Five pairs in 10 levels of a triaxial oscillator, with constant pairing

A grain has 10 twofold levels at ε₁, …, ε₁₀ = 0, 2, 4, 5, 6, 6, 7, 8, 8, 9. With b_i† creating a pair in level i and n_i = b_i†b_i = 0 or 1, H = Σ 2ε_i n_i − Σ G_ij b_i†b_j, where G_ij = 0.2 for all i and j. Bound the lowest energy E of 10 electrons that are all paired (252 states).

Bounds are rounded outwards (lower ones down, upper ones up). Gaps come from the printed numbers.

The best single filling of five levels gives E ≤ 34 − 1 = 33. ⟨H⟩ is linear in the positive matrix P_ij = ⟨b_i†b_j⟩ of trace 5, and a single pair's energies are ≥ −0.25, 3.76, 7.74, 9.76, …, so E ≥ 5·(−0.25) = −1.25. Yang's cap of 5·6/10 = 3 on P's eigenvalues gives E ≥ 3·(−0.25) + 2·3.76 ≥ 6.77.

Projected BCS gives E ≤ 32.5237 and diagonalization gives E ≤ 32.4908, a gain of 0.5092 on the single filling, and gaps are shares of that. Minimizing ⟨H⟩ under more and more conditions that every state obeys (⪰ 0 marks a Gram matrix) gives lower bounds:
(1) P ⪰ 0, ⟨n_i⟩ ≤ 1 and Σ⟨n_i⟩ = 5 (55 moments, 20 ms): E ≥ 27.1409, gap 1051%. This optimum has |P(1,2)| = 1.00, above √((1 − ⟨n₁⟩)(1 − ⟨n₂⟩)) = √((1 − 1.00)(1 − 1.00)), which (2) forbids.
(2) Holes, ⟨b_i b_j†⟩ ⪰ 0 (55 moments, 20 ms): E ≥ 32.4560, gap 6.8%.
(3) Positive density matrices for all 45 sets of two levels (100 moments, 80 ms): E ≥ 32.4560, no gain to these digits.
(4) ⟨n_i n_j⟩ ⪰ 0 and Σ_j ⟨n_i n_j⟩ = 5⟨n_i⟩ (100 moments, 90 ms): E ≥ 32.4803, gap 2.1%. This optimum violates (5), with the eigenvalue −0.0066 at k = 5.
(5) The 20 matrices ⟨m b_i†b_j + (1 − m) b_j b_i†⟩ ⪰ 0, with m = n_k or 1 − n_k and i, j ≠ k (100 moments, 0.1 s): E ≥ 32.4819, gap 1.7%.
(6) Both halves of (5) separately, with Σ_(k≠i,j) ⟨n_k b_i†b_j⟩ = 4 P_ij for i ≠ j (460 moments, 0.2 s): E ≥ 32.4852, gap 1.1%.
At (5), dropping (2) gives 32.4653, (3) gives 32.4627 and (4) gives 32.4818.

Some of the moments at some of these optima (uncertified), beside the trial states':
optimum | (1) | (2) | (4) | (6) | projected BCS | diagonalization
⟨n₁⟩ | 1.00 | 1.00 | 1.00 | 1.00 | 1.00 | 1.00
⟨n₂⟩ | 1.00 | 1.00 | 1.00 | 1.00 | 1.00 | 1.00
⟨n₃⟩ | 1.00 | 0.98 | 0.99 | 0.99 | 0.99 | 0.99
⟨n₄⟩ | 1.00 | 0.94 | 0.96 | 0.96 | 0.96 | 0.96
⟨n₅⟩ | 0.40 | 0.50 | 0.50 | 0.50 | 0.50 | 0.50
⟨n₆⟩ | 0.40 | 0.50 | 0.50 | 0.50 | 0.50 | 0.50
⟨n₇⟩ | 0.10 | 0.04 | 0.04 | 0.04 | 0.04 | 0.03
⟨n₈⟩ | 0.04 | 0.01 | 0.01 | 0.01 | 0.01 | 0.01
⟨n₉⟩ | 0.04 | 0.01 | 0.01 | 0.01 | 0.01 | 0.01
⟨n₁₀⟩ | 0.02 | 0.01 | 0.01 | 0.01 | 0.01 | 0.01
P(5,1) | 0.63 | 0.03 | 0.02 | 0.02 | 0.03 | 0.02
P(5,4) | 0.63 | 0.16 | 0.12 | 0.12 | 0.13 | 0.12
P(5,6) | 0.40 | 0.50 | 0.47 | 0.46 | 0.45 | 0.46
P(5,7) | 0.20 | 0.14 | 0.12 | 0.12 | 0.13 | 0.12
P(5,10) | 0.10 | 0.05 | 0.05 | 0.05 | 0.05 | 0.05
P's top eigenvalue | 5.00 | 1.33 | 1.26 | 1.25 | 1.25 | 1.24

So E is 32.4852 to 32.4908, with the lower bound from step (6), whose own certificate isn't printed. Other sectors are bounded by separate runs of step (6) and of the trial states. With levels 5 and 6 blocked by single electrons (energy 6 + 6) and four pairs in the rest, the total is 33.1150 to 33.1153. Breaking that pair changes the energy by 0.6242 to 0.6301, against 0 without interaction. With levels 4 and 6 blocked by single electrons (energy 5 + 6) and four pairs in the rest, the total is 34.0881 to 34.0885. Breaking that pair changes the energy by 1.5973 to 1.6033, against 1 without interaction.